Raising a lower bound with dressed operators: 4 electrons in 5 orbitals of the triplet [C]=CS with its C1–C2 bond stretched to 2.20 Å

The triplet C₂H₂S (SMILES [C]=CS, with its heavy atoms numbered from the left), with its C1–C2 bond stretched from 1.29 to 2.20 Å. We keep 4 electrons in 5 atom-centred combinations of ROHF/def2-SVP orbitals of the triplet, and freeze the other 26. They are 1 = p(C1→C2), 2 = sp(C2→C1), 3 = p(C2), 4 = p(C1), 5 = p′(C1).

Let a_p and b_p remove an up and a down electron from orbital p, and E_pq = a_p†a_q + b_p†b_q. Then H = Σ h_pq E_pq + ½ Σ (pq|rs) (E_pq E_rs − δ_qr E_ps) is defined by these rounded integrals, with h_pq = h_qp and (pq|rs) = (qp|rs) = (rs|pq). Any others are set to zero. That can drop small repulsion integrals. With that and the rounding, this H is only a model of the active space. Energies are in millihartree.
h11 = −1534, h22 = −1675, h33 = −1340, h44 = −1417, h55 = −1421, h12 = −152, h14 = −4, h15 = −10, h23 = −46, h25 = −14, h34 = −1, h35 = −17, h45 = −1
(11|11) = 616, (11|22) = 335, (11|33) = 252, (11|44) = 536, (11|55) = 542, (22|22) = 693, (22|33) = 509, (22|44) = 275, (22|55) = 276, (33|33) = 528, (33|44) = 215, (33|55) = 217, (44|44) = 593, (44|55) = 539, (55|55) = 608
(12|12) = 8, (13|13) = 2, (14|14) = 35, (15|15) = 35, (23|23) = 54, (45|45) = 31
(11|12) = −8, (11|13) = −2, (11|14) = 2, (11|15) = 2, (11|23) = −2, (11|35) = −8, (22|12) = 2, (22|15) = 4, (22|35) = −3, (33|12) = −5, (33|13) = 7, (33|15) = 3, (33|23) = 17, (33|35) = −6, (44|12) = −12, (44|14) = 2, (44|15) = 2, (44|35) = −10, (55|12) = −12, (55|14) = 2, (55|15) = 3, (55|23) = 2, (55|35) = −11
(12|35) = 2, (13|15) = 2, (13|23) = 4, (15|23) = 6, (23|25) = 2

E₀ is the lowest energy of this finite-basis H for 4 electrons with total spin 1. ⟨H⟩ is linear in the moments γ_pq = ⟨E_pq⟩ and Γ(pq|rs) = ⟨E_pq E_rs⟩ − δ_qr γ_ps, the spin-free one- and two-electron reduced density matrices (RDMs). As H is real, we can take the state to be real, with γ_pq = γ_qp and Γ(pq|rs) = Γ(rs|pq) = Γ(qp|sr). Minimizing ⟨H⟩ over all values of the moments that meet a chosen set of necessary conditions is a semidefinite program, and gives a lower bound (the variational 2-RDM method, or bootstrap).

Our operators are the excitations E_pq, the triplet excitations M_pq = √6 b_p†a_q, the singlet pairs S_pq = b_q a_p + b_p a_q, the triplet pairs T_pq = √6 a_q a_p, the hole pairs S† and T†, and c_p = √2 a_p and c†. The square roots only clear fractions. Averaging a state over all directions of its spin leaves γ and Γ unchanged, so we always do so, for trial states too. Then γ and Γ determine the averages of our operators' products. Normal ordering gives
⟨E_pq†E_rs⟩ = δ_pr γ_qs + Γ(qp|rs)
⟨S_pq†S_rs⟩ = Γ(pr|qs) + Γ(ps|qr)
⟨T_pq†T_rs⟩ = Γ(pr|qs) − Γ(ps|qr)
For holes, add 2δ_pq w_rs + 2δ_rs w_pq − δ_ps w_rq − δ_rq w_ps to each Γ(pq|rs), where w = δ − γ.

The N-representability conditions that we impose are:
- Sum rules, two for the number of electrons and one for the total spin: Σ γ_pp = 4, Σ_r Γ(pq|rr) = 3γ_pq and Σ Γ(pq|qp) = −4.
- Box bounds: 0 ≤ γ_pp ≤ 2, 0 ≤ Γ(pp|qq) ≤ 4, and any other γ is within ±1 and Γ within ±2.
- ⟨A†A⟩ ≥ 0 for each single operator A above.
- The square O†O has ⟨O†O⟩ ≥ 0 for every real combination O of the operators in a chosen basis, so that their moment matrix ⟨A†B⟩ is positive semidefinite. It has a block for each type of operator, and the constant 1 counts as type E. Complete blocks give the P (S, T), Q (S†, T†) and G (E, M) conditions.

This H is small enough to diagonalize, so we do that first. To make a trial state, we take the main kets of the exact lowest state, and optimize and round their amplitudes. This trial state, which we don't normalize, gives an upper bound. In its kets, pq creates the singlet pair a_p†b_q† + a_q†b_p†, pp creates a_p†b_p†, and a lone p creates a_p†.
ψ = 20|12 3 4⟩ + 16|22 3 4⟩ + 11|11 3 4⟩ − 10|22 4 5⟩ − 6|12 4 5⟩ − 6|22 1 4⟩ + 3|11 2 4⟩ − 3|34 1 2⟩ − 2|11 4 5⟩ − 2|35 2 4⟩ − |35 1 4⟩
Its energy is U ≈ −4133.729, and its correlation energy, counted from the determinant of its most occupied natural orbitals, is 45. The orbitals hold 0.84, 1.19, 0.85, 1.00 and 0.13 electrons, each rounded separately. By the gap we mean U minus the lower bound, and by a gain or loss a rise or fall of the lower bound. We also solve with complete blocks beforehand, and use that bound and E₀ to judge our progress and decide when to stop.

We start with these operators in the basis:
Complete blocks: M, S, T†
The bound is then −4608.

The solver's cost grows with the size of the moment matrix, so here we add dressed operators: fixed combinations of up to 6 terms, each of which takes only one row. To find candidates, we take the matrix that each block would have if it were complete, as 1 − θ times its value at the minimizer plus θ times its value in ψ. We search it for small submatrices with a negative eigenvalue, and round the lowest eigenvectors of the most promising. There are three ways to use each: imposing only its own square, adding it to the basis as one operator, so that it can mix with the others in its block, and adding each of its terms separately. Each way includes the one before. At each step we try each candidate as one operator, and keep the one that gains most. Afterwards we compare the three ways for the winner and a random sample of the others. Choices are made before rounding, and ties or very near ties are broken arbitrarily. Gains, losses and computed bounds follow from the rounded gaps, so a very small gain or loss shows as zero. Moments, matrix entries, weights and other diagnostics are each rounded from unrounded values, so they can disagree in the last digits, or show as zero when small. Numbers are computed in floating point unless they are called proved. Proved bounds are rounded outwards, and the windows between them come from the printed numbers, as do percentages. By the minimizer we mean the optimal moments, taken near their analytic centre if they aren't unique.

The dual solution is a certificate: it writes ⟨H⟩ as the bound plus nonnegative terms, such as weighted squares. A term's slack is its value in ψ, so the slacks add up to the gap and show where the bound, or ψ, falls short. In a tight certificate, an operator's square can therefore have a large weight only if the operator nearly annihilates ψ. A certificate's split into squares isn't unique, so squares that we quote in different places can come from different splits. If a square averages to −v at the minimizer, forcing it up to zero should raise the bound by about kv²/2, where k is its stiffness. A new operator often gains more than that, since it allows other squares too. One extra solve gives the stiffness of every square: 1/k = gᵀ(∇²Φ)⁻¹g, where g is the gradient of that average with respect to the independent moments, and Φ = −μ Σ log det is the interior-point solver's barrier, summed over the blocks and scalar inequalities, at the central path's point with μ = gap/200.

Step 1. The gap is 474. We try 14 candidates, and show 4.
Terms with most slack, taking at most one from each block: the square of T23† − 0.15 T15† − 0.06 T12† + … with weight 67 has 89; the square of T23 with weight 59 has 88.
The minimizer has Γ(22|33) = 0.02 (0.94 in ψ) and Γ(23|32) = 0.02 (−0.55 in ψ; coefficient 54 in ⟨H⟩, counting every term with this moment). For A = T23, B = T13 and C = T35,
⟨A†A⟩ = Γ(22|33) − Γ(23|32) = 0
⟨A†B⟩ = Γ(12|33) − Γ(13|32) = 1.79, ⟨B†B⟩ = Γ(11|33) − Γ(13|31) = 2.44
⟨A†C⟩ = Γ(23|35) − Γ(25|33) = −0.20, ⟨B†C⟩ = Γ(13|35) − Γ(15|33) = 0.52, ⟨C†C⟩ = Γ(33|55) − Γ(35|53) = 0.79
So O = A − 0.6B + 0.3C has ⟨O†O⟩ = −1.5, against 0.51 in ψ.
θ | O | ⟨O†O⟩ | in ψ | k | kv²/2 | gain from its square | as one operator | as separate terms
0 | E11 − E22 − E33 + 0.9 E55 + 0.6 E44 | −6.4 | 1.5 | 41 | 840 | 264 | 264 | 323
0 | S12† + S22† + 0.5 S11† | −2.2 | 0.01 | 18 | 44 | 32 | 32 | 35
0.7 | S22† + 0.6 S12† | −1.0 | 0.01 | 94 | 47 | 34 | 34 | 34
0 | T23 − 0.6 T13 + 0.3 T35 | −1.5 | 0.51 | 26 | 29 | 24 | 24 | 58
We keep E11 − E22 − E33 + 0.9 E55 + 0.6 E44. To see why E33 and E11 go together, note that E33|12 3 4⟩ = E11|12 3 4⟩. So this ket of ψ is annihilated by E33 − E11. Its square averages to 0.38 in ψ, against 0.85 for E33 alone.

Step 2. The gap is 209.6. We try 14 candidates, and show 5.
Slack in each block or other part of the certificate, leaving out any that rounds to zero: single operators 41, E 85, M 74, S 10.
The off-diagonal moments that lower the minimizer's energy most, relative to ψ, are Γ(15|51) = −0.33 (−0.03 in ψ; coefficient 35 in ⟨H⟩) and Γ(23|32) = −0.70 (−0.55 in ψ; coefficient 54 in ⟨H⟩).
The minimizer has Γ(11|44) = 0.03 (0.84 in ψ) and Γ(14|41) = 0.03 (−0.52 in ψ; coefficient 35 in ⟨H⟩). For A = T14, B = T24 and C = T45,
⟨A†A⟩ = Γ(11|44) − Γ(14|41) = 0
⟨A†B⟩ = Γ(12|44) − Γ(14|42) = 0.86, ⟨B†B⟩ = Γ(22|44) − Γ(24|42) = 2.05
⟨A†C⟩ = Γ(14|45) − Γ(15|44) = −0.10, ⟨B†C⟩ = Γ(24|45) − Γ(25|44) = −0.12, ⟨C†C⟩ = Γ(44|55) − Γ(45|54) = 0
So O = A − 0.4B + 0.2C has ⟨O†O⟩ = −0.38, against 0.62 in ψ.
θ | O | ⟨O†O⟩ | in ψ | k | kv²/2 | gain from its square | as one operator | as separate terms
0.7 | E23 + 0.8 E13 | −0.88 | 0.057 | 27 | 10 | 9.2 | 9.9 | 9.9
0 | E33 − 0.8 E11 − 0.7 E44 | −0.92 | 0.56 | 43 | 18 | 12.1 | 24.3 | 48.0
0 | E15 + 0.8 E23 | −0.67 | 0.024 | 49 | 11 | 12.3 | 12.6 | 14.8
0 | T14 − 0.4 T24 + 0.2 T45 | −0.38 | 0.62 | 46 | 3.3 | 5.6 | 5.6 | 7.3
0 | T14 − 0.4 T24 | −0.36 | 0.57 | 65 | 4.2 | 6.8 | 6.8 | 7.0
We keep E33 − 0.8 E11 − 0.7 E44. Note that E33|12 3 4⟩ = E44|12 3 4⟩. So this ket of ψ is annihilated by E33 − E44. Its square averages to 0.15 in ψ, against 0.85 for E33 alone.

Step 3. The gap is 185.3. We try 11 candidates, and show 6.
Terms with most slack: the square of E33 − 0.95 E11 + 0.74 E22 − 0.67 E55 + … with weight 69 has 69; the square of M21 − 0.7 M33 + 0.55 M35 + 0.52 M12 + … with weight 19 has 36.
The minimizer has Γ(15|52) = −0.64 (−0.05 in ψ; coefficient 0 in ⟨H⟩), Γ(25|52) = −0.88 (−0.10 in ψ; coefficient 0 in ⟨H⟩), Γ(15|51) = −0.52 (−0.03 in ψ; coefficient 35 in ⟨H⟩) and γ55 = 0.88. For O = E25 + 0.8 E15,
⟨O†O⟩ = [γ55 + Γ(25|52)] + 0.64[γ55 + Γ(15|51)] + 1.6Γ(15|52) = 0.00 + 0.23 − 1.02 = −0.79, against 0.014 in ψ.
θ | O | ⟨O†O⟩ | in ψ | k | kv²/2 | gain from its square | as one operator | as separate terms
0.7 | E15 + 0.9 E25 + 0.6 E23 | −1.6 | 0.03 | 15 | 19 | 13.8 | 16.8 | 21.0
0 | E25 + 0.8 E15 | −0.79 | 0.014 | 34 | 11 | 8.3 | 9.4 | 11.4
0 | S22† + 0.6 S12† | −0.80 | 0.011 | 61 | 20 | 16.4 | 16.4 | 16.4
0 | S22† + 0.8 S35† + 0.7 S12† + 0.7 S33† + 0.6 S55† | −2.5 | 1.0 | 6.7 | 21 | 10.6 | 10.6 | 30.5
0.7 | S22† + 0.8 S12† + 0.3 S11† + 0.3 S33† + 0.2 S35† | −1.5 | 0.03 | 29 | 33 | 27.5 | 27.5 | 32.0
0.7 | T45 + 0.4 T34 | −0.23 | 0.050 | 41 | 1.1 | 1.3 | 1.3 | 1.6
We keep S22† + 0.8 S12† + 0.3 S11† + 0.3 S33† + 0.2 S35†. The operator S11† + 1.2 S12† puts an electron into the bonding combination of p(C1→C2) and sp(C2→C1), φ1 + 1.2φ2 (where φ_p is orbital p), which already holds 1.90 electrons. So its square averages to only 0.22 in ψ, against 1.0 for S11† alone.

Step 4. The gap is 157.8. We try 12 candidates, and show 6.
The minimizer has Γ(22|55) = 1.29 (0.20 in ψ), γ22 = 1.27, γ44 = 0.44, γ55 = 0.82, Γ(22|22) = 0.65, Γ(22|44) = 0.75, Γ(44|44) = 0.00, Γ(44|55) = 0.00 and Γ(55|55) = 0.02. For O = E55 − 0.9 E22 + 0.9 E44,
⟨O†O⟩ = [γ55 + Γ(55|55)] + 0.81[γ22 + Γ(22|22)] + 0.81[γ44 + Γ(44|44)] − 1.8Γ(22|55) + 1.8Γ(44|55) − 1.62Γ(22|44) = 0.84 + 1.56 + 0.36 − 2.32 + 0.00 − 1.22 = −0.78, against 0.31 in ψ.
θ | O | ⟨O†O⟩ | in ψ | k | kv²/2 | gain from its square | as one operator | as separate terms
0 | E25 + 0.8 E15 + 0.7 E23 + 0.6 E13 − 0.3 E44 | −1.6 | 0.11 | 13 | 17 | 12.9 | 13.4 | 29.9
0 | E25 + 0.7 E15 | −0.60 | 0.009 | 52 | 9.4 | 5.9 | 6.9 | 7.0
0 | E55 − 0.9 E22 + 0.9 E44 | −0.78 | 0.31 | 53 | 16 | 17.1 | 19.0 | 30.9
0 | S35† + 0.8 S55† + 0.6 S33† | −1.0 | 1.8 | 4.2 | 2.1 | 0.6 | 1.9 | 5.6
0 | T45 + 0.7 T34 | −0.76 | 0.24 | 14 | 4.0 | 3.7 | 3.7 | 8.3
0.7 | T45 + 0.4 T34 | −0.49 | 0.050 | 45 | 5.4 | 6.4 | 6.4 | 8.3
We keep E55 − 0.9 E22 + 0.9 E44.

Step 5. The gap is 138.8. We try 13 candidates, and show 5.
Slack by part: single operators 3, E 69, M 57, S 5, S† 1, T† 4.
Terms with most slack: the square of E44 + 0.91 E55 − 0.91 E22 − 0.87 E33 + … with weight 69 has 68; the square of M21 + 0.88 M12 + 0.75 M35 − 0.61 M33 + … with weight 10 has 21.
Off the diagonal, the energy is lowered most by γ12 = 0.93 (0.87 in ψ; coefficient −304 in ⟨H⟩), Γ(12|55) = 0.68 (0.10 in ψ; coefficient −24 in ⟨H⟩) and γ35 = 0.61 (0.30 in ψ; coefficient −34 in ⟨H⟩).
The minimizer has Γ(11|33) = 1.15 (0.74 in ψ) and Γ(12|33) = 1.06 (0.76 in ψ; coefficient −10 in ⟨H⟩). For A = E33, B = E11, C = E21 and D = E53,
⟨A†A⟩ = γ33 + Γ(33|33) = 1.05
⟨A†B⟩ = Γ(11|33) = 1.15, ⟨B†B⟩ = γ11 + Γ(11|11) = 1.10
⟨A†C⟩ = Γ(12|33) = 1.06, ⟨B†C⟩ = Γ(11|12) = 0.36, ⟨C†C⟩ = γ11 + Γ(12|21) = 1.28
⟨A†D⟩ = Γ(33|35) = 0.08, ⟨B†D⟩ = Γ(11|35) = 0.55, ⟨C†D⟩ = Γ(12|53) = 0.46, ⟨D†D⟩ = γ33 + Γ(35|53) = 0.74
So O = A − 0.8B − 0.6C + 0.5D has ⟨O†O⟩ = −1.0, against 0.17 in ψ.
θ | O | ⟨O†O⟩ | in ψ | k | kv²/2 | gain from its square | as one operator | as separate terms
0 | E13 + E23 | −0.81 | 0.11 | 35 | 11 | 13.2 | 16.9 | 18.1
0.7 | E23 + 0.8 E25 + 0.7 E13 + 0.7 E15 | −1.5 | 0.06 | 13 | 15 | 17.9 | 19.3 | 21.5
0 | E33 − 0.8 E11 − 0.6 E21 + 0.5 E53 | −1.0 | 0.17 | 44 | 22 | 21.7 | 43.1 | 47.2
0 | S33† + 0.9 S35† + 0.5 S55† | −2.0 | 0.73 | 6.7 | 13 | 10.8 | 12.8 | 15.6
0 | S23† + 0.7 S13† | −0.46 | 0.056 | 100 | 11 | 11.5 | 14.2 | 16.4
We keep E33 − 0.8 E11 − 0.6 E21 + 0.5 E53. Note that E33|22 3 4⟩ = 0.5 E21|12 3 4⟩. These kets have amplitudes 16 and 20 in ψ, so they cancel in E33 − 0.4 E21. Its square averages to 0.46 in ψ, against 0.85 for E33 alone.

Step 6. The gap is 95.7. We try 14 candidates, and show 6.
Terms with most slack: the square of E55 − 0.96 E22 + 0.93 E44 − 0.87 E33 + … with weight 66 has 37; the square of M21 + 0.62 M12 − 0.47 M55 − 0.46 M33 + … with weight 16 has 25.
Off the diagonal, the energy is lowered most by γ23 = 0.23 (0.11 in ψ; coefficient −92 in ⟨H⟩), Γ(12|55) = 0.51 (0.10 in ψ; coefficient −24 in ⟨H⟩) and Γ(15|51) = −0.28 (−0.03 in ψ; coefficient 35 in ⟨H⟩).
The minimizer has Γ(22|33) = 0.72 (0.94 in ψ) and γ23 = 0.23 (0.11 in ψ; coefficient −92 in ⟨H⟩). For A = S23†, B = S13† and C = S22†,
⟨A†A⟩ = 2 − γ22 − γ33 + Γ(22|33) + Γ(23|32) = 0.15
⟨A†B⟩ = −γ12 + Γ(12|33) + Γ(13|32) = −0.66, ⟨B†B⟩ = 2 − γ11 − γ33 + Γ(11|33) + Γ(13|31) = 0.74
⟨A†C⟩ = −2γ23 + 2Γ(22|23) = −0.33, ⟨B†C⟩ = 2Γ(12|32) = 0.12, ⟨C†C⟩ = 4 − 4γ22 + 2Γ(22|22) = 0.27
So O = A + 0.6B + 0.4C has ⟨O†O⟩ = −0.54, against 0.12 in ψ.
θ | O | ⟨O†O⟩ | in ψ | k | kv²/2 | gain from its square | as one operator | as separate terms
0 | E24 + 0.8 E14 + 0.6 E34 | −1.0 | 0.11 | 7.0 | 3.5 | 1.9 | 2.0 | 2.9
0.7 | E24 + 0.8 E14 + 0.7 E34 + 0.2 E54 | −1.1 | 0.08 | 5.5 | 3.3 | 1.9 | 2.0 | 3.2
0.7 | S23† + 0.6 S13† + 0.3 S33† | −0.63 | 0.049 | 93 | 18 | 17.3 | 17.4 | 20.7
0 | S23† + 0.6 S13† + 0.4 S33† | −0.67 | 0.073 | 66 | 15 | 13.8 | 13.8 | 20.7
0.7 | S23† + 0.6 S13† + 0.6 S22† + 0.4 S12† + 0.3 S33† | −1.1 | 0.06 | 23 | 14 | 11.8 | 15.8 | 21.6
0 | S23† + 0.6 S13† + 0.4 S22† | −0.54 | 0.12 | 63 | 9.2 | 7.6 | 8.9 | 13.7
We keep S23† + 0.6 S13† + 0.3 S33†. The operator S13† + 1.2 S23† puts an electron into the bonding combination of p(C1→C2) and sp(C2→C1), φ1 + 1.2φ2, which already holds 1.90 electrons. So its square averages to only 0.12 in ψ, against 0.77 for S13† alone.

Step 7. The gap is 78.3. We try 14 candidates, and show 5.
The minimizer has γ55 = 0.70 (0.13 in ψ) and Γ(15|52) = −0.47 (−0.05 in ψ; coefficient 0 in ⟨H⟩). For A = S25† and B = S15†,
⟨A†A⟩ = 2 − γ22 − γ55 + Γ(22|55) + Γ(25|52) = 0.46
⟨A†B⟩ = −γ12 + Γ(12|55) + Γ(15|52) = −0.72, ⟨B†B⟩ = 2 − γ11 − γ55 + Γ(11|55) + Γ(15|51) = 0.55
So O = A + 0.9B has ⟨O†O⟩ = −0.39, against 0.16 in ψ.
θ | O | ⟨O†O⟩ | in ψ | k | kv²/2 | gain from its square | as one operator | as separate terms
0.7 | E25 + 0.9 E15 | −0.53 | 0.021 | 19 | 2.7 | 1.8 | 3.5 | 4.6
0 | E15 + 0.9 E25 + 0.4 E23 | −0.70 | 0.011 | 15 | 3.7 | 2.4 | 3.8 | 5.6
0.7 | S12† + S22† + 0.5 S11† | −0.45 | 0.007 | 42 | 4.3 | 3.5 | 5.1 | 6.0
0 | S25† + 0.9 S15† | −0.39 | 0.16 | 32 | 2.4 | 1.5 | 1.5 | 1.6
0.7 | S12† + S22† + 0.5 S11† + 0.2 S44† − 0.1 S35† | −0.58 | 0.018 | 24 | 4.0 | 3.0 | 4.7 | 8.1
We keep S12† + S22† + 0.5 S11†. The operator S22† + 0.8 S12† puts an electron into the bonding combination of sp(C2→C1) and p(C1→C2), φ2 + 0.8φ1, which already holds 1.90 electrons. So its square averages to only 0.093 in ψ, against 0.36 for S22† alone.

Step 8. The gap is 73.2. We try 13 candidates, and show 6.
The minimizer has Γ(34|55) = 0.22 (0.00 in ψ; coefficient 0 in ⟨H⟩) and Γ(35|54) = −0.21 (0.00 in ψ; coefficient 0 in ⟨H⟩). For A = T35, B = T45, C = T34 and D = T23,
⟨A†A⟩ = Γ(33|55) − Γ(35|53) = 0
⟨A†B⟩ = Γ(34|55) − Γ(35|54) = 0.43, ⟨B†B⟩ = Γ(44|55) − Γ(45|54) = 0.59
⟨A†C⟩ = Γ(33|45) − Γ(34|53) = 0.46, ⟨B†C⟩ = Γ(34|45) − Γ(35|44) = −0.28, ⟨C†C⟩ = Γ(33|44) − Γ(34|43) = 0.99
⟨A†D⟩ = Γ(23|35) − Γ(25|33) = −0.28, ⟨B†D⟩ = Γ(24|35) − Γ(25|34) = −0.13, ⟨C†D⟩ = Γ(23|34) − Γ(24|33) = 0.11, ⟨D†D⟩ = Γ(22|33) − Γ(23|32) = 0.67
So O = A − 0.5B − 0.4C + 0.2D has ⟨O†O⟩ = −0.68, against 0.15 in ψ.
θ | O | ⟨O†O⟩ | in ψ | k | kv²/2 | gain from its square | as one operator | as separate terms
0 | E24 + 0.8 E14 | −0.37 | 0.087 | 21 | 1.4 | 1.1 | 1.3 | 1.5
0.7 | E15 + 0.8 E25 + 0.6 E14 + 0.6 E24 + 0.4 E23 | −0.79 | 0.039 | 6.0 | 1.9 | 1.2 | 1.6 | 10.2
0.7 | E14 + E15 + E24 + E25 | −1.2 | 0.11 | 2.1 | 1.5 | 0.8 | 1.1 | 6.4
0 | E11 − 0.7 E33 − 0.5 E12 | −0.12 | 0.16 | 250 | 1.8 | 2.0 | 11.1 | 13.3
0 | S34† + S45† + 0.7 S44† + 0.6 S35† + 0.4 S33† + 0.4 S55† | −1.1 | 0.93 | 0.35 | 0.2 | 0.1 | 0.4 | 4.0
0 | T35 − 0.5 T45 − 0.4 T34 + 0.2 T23 | −0.68 | 0.15 | 2.3 | 0.5 | 0.3 | 0.3 | 0.5
We keep E11 − 0.7 E33 − 0.5 E12. The operator E12 − 1.2 E11 takes an electron from the antibonding combination of sp(C2→C1) and p(C1→C2), φ2 − 1.2φ1, which holds only 0.12 electrons. So its square averages to only 0.32 in ψ, against 1.8 for E12 alone.

Step 9. The gap is 62.1. We try 14 candidates, and show 4.
Terms with most slack: the square of E55 + 0.93 E44 − 0.9 E22 + 0.83 E11 + … with weight 72 has 23; the square of M22 + 0.68 M11 + 0.63 M52 + 0.46 M13 + … with weight 6.9 has 6; the square of T23† − 0.95 T25† + 0.82 T13† + 0.35 T12† + … with weight 5.1 has 5.
The minimizer has Γ(13|32) = −0.53 (−0.37 in ψ; coefficient 8 in ⟨H⟩), Γ(12|33) = 0.88 (0.76 in ψ; coefficient −10 in ⟨H⟩), Γ(22|33) = 0.73 (0.94 in ψ), Γ(11|33) = 0.86, Γ(13|31) = −0.36 and Γ(23|32) = −0.47. For O = T13 − T23,
⟨O†O⟩ = [Γ(11|33) − Γ(13|31)] + [Γ(22|33) − Γ(23|32)] − 2[Γ(12|33) − Γ(13|32)] = 1.22 + 1.20 − 2.82 = −0.40, against 0.27 in ψ.
θ | O | ⟨O†O⟩ | in ψ | k | kv²/2 | gain from its square | as one operator | as separate terms
0 | E15 + E25 + 0.9 E23 | −1.0 | 0.13 | 15 | 7.5 | 6.7 | 9.0 | 11.0
0.7 | E15 + 0.8 E25 + 0.6 E23 | −0.69 | 0.029 | 29 | 6.9 | 6.5 | 9.4 | 11.0
0.7 | T25 − 0.8 T15 − 0.5 T23 − 0.5 T45 − 0.2 T34 | −0.80 | 0.12 | 4.5 | 1.4 | 0.9 | 0.9 | 5.4
0 | T13 − T23 | −0.40 | 0.27 | 27 | 2.2 | 1.9 | 1.9 | 1.9
We keep E15 + 0.8 E25 + 0.6 E23. Note that E15|22 4 5⟩ = E23|12 3 4⟩. These kets have amplitudes −10 and 20 in ψ, so they cancel in E15 + 0.5 E23. Its square averages to 0.0091 in ψ, against 0.10 for E15 alone.

Step 10. The gap is 52.7. We try 8 candidates, and show 6.
Off the diagonal, the energy is lowered most by Γ(14|41) = −0.64 (−0.52 in ψ; coefficient 35 in ⟨H⟩), γ23 = 0.16 (0.11 in ψ; coefficient −92 in ⟨H⟩), Γ(15|51) = −0.13 (−0.03 in ψ; coefficient 35 in ⟨H⟩) and Γ(45|54) = −0.21 (−0.13 in ψ; coefficient 31 in ⟨H⟩).
The minimizer has Γ(22|35) = 0.63 (0.39 in ψ; coefficient −6 in ⟨H⟩), Γ(23|52) = −0.37 (−0.21 in ψ; coefficient 4 in ⟨H⟩), Γ(22|33) = 0.69 (0.94 in ψ), Γ(22|55) = 0.44, Γ(23|32) = −0.38 and Γ(25|52) = −0.15. For O = T25 − 0.8 T23,
⟨O†O⟩ = [Γ(22|55) − Γ(25|52)] + 0.64[Γ(22|33) − Γ(23|32)] − 1.6[Γ(22|35) − Γ(23|52)] = 0.59 + 0.68 − 1.60 = −0.33, against 0.29 in ψ.
θ | O | ⟨O†O⟩ | in ψ | k | kv²/2 | gain from its square | as one operator | as separate terms
0 | E14 + E24 | −0.69 | 0.083 | 24 | 5.7 | 3.7 | 3.8 | 3.9
0 | E33 − 0.9 E11 − 0.7 E21 + 0.6 E22 − 0.5 E35 | −0.62 | 0.15 | 32 | 6.2 | 6.1 | 15.6 | 22.2
0 | E21 + 0.8 E11 − 0.8 E22 − 0.8 E33 + 0.5 E53 | −0.78 | 0.39 | 18 | 5.5 | 5.8 | 14.6 | 19.4
0 | T25 − 0.8 T23 | −0.33 | 0.29 | 14 | 0.8 | 0.9 | 0.9 | 0.9
0.7 | T35 − 0.8 T25 − 0.5 T12 + 0.5 T23 + 0.4 T15 | −0.55 | 0.064 | 4.5 | 0.7 | 0.7 | 0.7 | 3.1
0.7 | T12 − T35 − 0.3 T13 | −0.31 | 0.027 | 6.8 | 0.3 | 0.4 | 0.4 | 1.0
We keep E33 − 0.9 E11 − 0.7 E21 + 0.6 E22 − 0.5 E35. The operator E35 − 0.4 E33 takes an electron from the combination of orbitals φ5 − 0.4φ3, which holds only 0.02 electrons. So its square averages to only 0.036 in ψ, against 0.14 for E35 alone.

Step 11. The gap is 37.1. We try 12 candidates, and show 5.
Slack by part: single operators 0.4, E 9.6, M 13.5, S 10.0, S† 1.5, T† 2.1.
Terms with most slack: the square of E55 − 0.98 E22 + 0.91 E44 + 0.86 E11 + … with weight 76 has 8; the square of M12 + 0.94 M21 + 0.65 M35 + 0.36 M31 + … with weight 7.4 has 6; the square of S14 − 0.28 S24 + 0.13 S45 − 0.07 S34 + … with weight 36 has 5.
Off the diagonal, the energy is lowered most by Γ(15|51) = −0.32 (−0.03 in ψ; coefficient 35 in ⟨H⟩), γ23 = 0.19 (0.11 in ψ; coefficient −92 in ⟨H⟩), Γ(12|55) = 0.27 (0.10 in ψ; coefficient −24 in ⟨H⟩) and Γ(45|54) = −0.24 (−0.13 in ψ; coefficient 31 in ⟨H⟩).
The minimizer has Γ(14|42) = −0.64 (−0.44 in ψ; coefficient 0 in ⟨H⟩), γ44 = 0.86 (1.00 in ψ), Γ(14|41) = −0.56 and Γ(24|42) = −0.58. For O = E14 + E24,
⟨O†O⟩ = [γ44 + Γ(14|41)] + [γ44 + Γ(24|42)] + 2Γ(14|42) = 0.30 + 0.28 − 1.28 = −0.70, against 0.083 in ψ.
θ | O | ⟨O†O⟩ | in ψ | k | kv²/2 | gain from its square | as one operator | as separate terms
0 | E14 + E24 | −0.70 | 0.083 | 21 | 5.1 | 4.4 | 4.7 | 4.8
0.7 | S14† + 0.9 S24† | −0.30 | 0.080 | 34 | 1.5 | 1.4 | 1.6 | 1.6
0.7 | S14† + 0.9 S24† − 0.1 S33† − 0.1 S35† | −0.31 | 0.084 | 32 | 1.5 | 1.5 | 1.6 | 2.3
0 | T45 + 0.7 T34 − 0.5 T35 + 0.4 T15 | −0.50 | 0.26 | 1.5 | 0.2 | 0.2 | 0.2 | 0.3
0.7 | T25 − 0.6 T13 | −0.23 | 0.020 | 23 | 0.6 | 0.7 | 0.7 | 1.0
We keep E14 + E24. Note that E14|22 3 4⟩ = −E24|12 3 4⟩. These kets have amplitudes 16 and 20 in ψ, so they cancel in E14 + 0.8 E24. Its square averages to 0.086 in ψ, against 0.48 for E14 alone.

Step 12. The gap is 32.4. We try 14 candidates, and show 6.
The minimizer has Γ(11|22) = 0.60 (0.69 in ψ), Γ(11|23) = 0.23 (0.12 in ψ; coefficient −4 in ⟨H⟩), Γ(12|21) = 0.598 (0.567 in ψ; coefficient 8 in ⟨H⟩), Γ(11|33) = 0.72, Γ(12|31) = −0.17 and Γ(13|31) = −0.31. For O = T12 − 0.3 T13,
⟨O†O⟩ = [Γ(11|22) − Γ(12|21)] + 0.09[Γ(11|33) − Γ(13|31)] − 0.6[Γ(11|23) − Γ(12|31)] = 0.002 + 0.093 − 0.240 = −0.145, against 0.027 in ψ.
θ | O | ⟨O†O⟩ | in ψ | k | kv²/2 | gain from its square | as one operator | as separate terms
0 | E22 + E35 − E44 − 0.8 E21 − 0.6 E11 + 0.6 E12 | −1.0 | 0.09 | 8.2 | 4.1 | 3.8 | 4.8 | 7.8
0.7 | E44 − 0.9 E22 − 0.8 E35 + 0.6 E21 − 0.2 E12 | −0.47 | 0.027 | 15 | 1.7 | 1.6 | 4.2 | 7.8
0 | S34† + 0.8 S35† + 0.8 S45† + 0.6 S33† + 0.5 S44† + 0.3 S55† | −0.72 | 0.62 | 0.32 | 0.1 | 0.1 | 0.3 | 1.5
0 | T12 − 0.3 T13 | −0.15 | 0.027 | 180 | 2.0 | 1.7 | 1.7 | 1.7
0 | T45 − 0.8 T35 + 0.7 T34 − 0.4 T14 + 0.3 T24 | −0.76 | 0.41 | 0.80 | 0.2 | 0.2 | 0.2 | 0.4
0.7 | T35 − T45 − 0.9 T12 − 0.5 T34 + 0.3 T13 | −0.71 | 0.10 | 0.64 | 0.2 | 0.1 | 0.1 | 2.2
We keep E22 + E35 − E44 − 0.8 E21 − 0.6 E11 + 0.6 E12.

Step 13. The gap is 27.60. We try 15 candidates, and show 5.
Slack by part: E 9.1, M 9.4, S 6.9, S† 2.2.
Terms with most slack: the square of E22 − 0.97 E55 − 0.82 E44 − 0.77 E11 + … with weight 78 has 6; the square of M21 − 0.86 M22 − 0.72 M11 + 0.47 M31 + … with weight 8.8 has 5.
Off the diagonal, the energy is lowered most by Γ(15|51) = −0.23 (−0.03 in ψ; coefficient 35 in ⟨H⟩), γ23 = 0.17 (0.11 in ψ; coefficient −92 in ⟨H⟩) and Γ(12|55) = 0.23 (0.10 in ψ; coefficient −24 in ⟨H⟩).
The minimizer has Γ(11|22) = 0.62 (0.69 in ψ), Γ(11|23) = 0.21 (0.12 in ψ; coefficient −4 in ⟨H⟩), Γ(11|33) = 0.81, Γ(12|21) = 0.59, Γ(12|31) = −0.20 and Γ(13|31) = −0.31. For O = T12 − 0.3 T13,
⟨O†O⟩ = [Γ(11|22) − Γ(12|21)] + 0.09[Γ(11|33) − Γ(13|31)] − 0.6[Γ(11|23) − Γ(12|31)] = 0.030 + 0.101 − 0.246 = −0.115, against 0.027 in ψ.
θ | O | ⟨O†O⟩ | in ψ | k | kv²/2 | gain from its square | as one operator | as separate terms
0 | E34 + 0.5 E31 + 0.5 E54 − 0.4 E32 − 0.3 E25 − 0.3 E55 | −0.50 | 0.16 | 5.3 | 0.66 | 0.57 | 0.82 | 5.88
0.7 | S34† + 0.9 S33† + 0.6 S35† + 0.5 S23† + 0.4 S44† + 0.4 S45† | −1.2 | 0.21 | 0.37 | 0.27 | 0.28 | 0.55 | 3.39
0 | T12 − 0.3 T13 | −0.12 | 0.027 | 160 | 1.2 | 1.21 | 1.21 | 1.22
0 | T45 − 0.7 T35 + 0.5 T34 | −0.56 | 0.081 | 1.1 | 0.17 | 0.20 | 0.20 | 0.37
0 | T12 − 0.4 T25 | −0.12 | 0.042 | 100 | 0.72 | 0.60 | 0.60 | 0.68
We keep T12 − 0.3 T13.

Step 14. The gap is 26.39. We try 15 candidates, and show 6.
The minimizer has Γ(35|54) = −0.17 (0.00 in ψ; coefficient 0 in ⟨H⟩) and Γ(34|55) = 0.17 (0.00 in ψ; coefficient 0 in ⟨H⟩). For A = T45, B = T35 and C = T34,
⟨A†A⟩ = Γ(44|55) − Γ(45|54) = 0.21
⟨A†B⟩ = Γ(34|55) − Γ(35|54) = 0.35, ⟨B†B⟩ = Γ(33|55) − Γ(35|53) = 0.39
⟨A†C⟩ = Γ(34|45) − Γ(35|44) = −0.65, ⟨B†C⟩ = Γ(33|45) − Γ(34|53) = 0.20, ⟨C†C⟩ = Γ(33|44) − Γ(34|43) = 1.24
So O = A − 0.6B + 0.5C has ⟨O†O⟩ = −0.53, against 0.081 in ψ.
θ | O | ⟨O†O⟩ | in ψ | k | kv²/2 | gain from its square | as one operator | as separate terms
0 | E34 + 0.5 E54 − 0.3 E11 | −0.21 | 0.20 | 15 | 0.33 | 0.25 | 0.54 | 1.32
0.7 | S33† + 0.8 S34† + 0.8 S35† − 0.4 S13† + 0.3 S45† + 0.2 S55† | −1.2 | 0.24 | 0.73 | 0.53 | 0.41 | 0.86 | 4.02
0.7 | T45 − 0.7 T35 + 0.4 T34 | −0.52 | 0.050 | 1.2 | 0.16 | 0.18 | 0.19 | 0.78
0 | T45 − 0.6 T35 + 0.5 T34 | −0.53 | 0.081 | 1.5 | 0.21 | 0.22 | 0.22 | 0.78
0 | T45 + 0.5 T15 + 0.5 T34 | −0.39 | 0.10 | 7.4 | 0.56 | 0.47 | 0.47 | 0.77
0 | T45 + 0.6 T15 − 0.5 T25 + 0.5 T34 | −0.76 | 0.092 | 2.4 | 0.69 | 0.48 | 0.51 | 0.91
We keep S33† + 0.8 S34† + 0.8 S35† − 0.4 S13† + 0.3 S45† + 0.2 S55†.

With 14 dressed operators, the bound is −4159.26 and the gap is 25.53. We stop here to keep the program small. The operators' squares alone would leave a gap of 118.4, and their separate terms (26 operators) would leave 17.47.
For comparison, a greedy search with up to 14 plain operators picks these, with the gap after each: E11, E22, E33 and E55 → 357; the constant → 151.1; E12 → 118.1; E21 → 71.4; E53 → 59.5; E23 → 47.3; E15 → 39.0; E13 → 35.0; E35 → 30.4; E32 → 26.68; E52 → 25.13.

Completing every block, which gives all of P, Q and G, would leave a gap of 13.48. Adding the T1 and T2 conditions as well, ⟨O†O + OO†⟩ ≥ 0 for every cubic O, would leave 3.32.

The sum-of-squares certificate for the conditions that we chose, rounded to rational numbers and verified in exact arithmetic, proves E₀ ≥ −4159.27. These are some of its main squares:
weight | operator | slack
81 | E22 − 0.96 E55 − 0.82 E44 − 0.7 E11 + … | 4.8
31 | S14 − 0.47 S24 + 0.09 S22 − 0.08 S11 + … | 2.0
21 | S23 − 0.68 S13 − 0.19 S35 + 0.19 S11 + … | 0.9
15 | M21 − 0.41 M22 + 0.35 M51 − 0.28 M52 + … | 2.4
6.4 | M12 + 0.68 M35 − 0.56 M11 + 0.47 M31 + … | 1.6
2.0 | M22 + 0.9 M11 + 0.78 M23 + 0.71 M15 + … | 1.2

With the trial state, we have proved −4159.27 ≤ E₀ ≤ −4133.72, a window of 25.55, or 57% of ψ's correlation energy. Our earlier diagonalization gave E₀ ≈ −4135.85, so the lower bound is off by 23.42 and the upper by 2.13.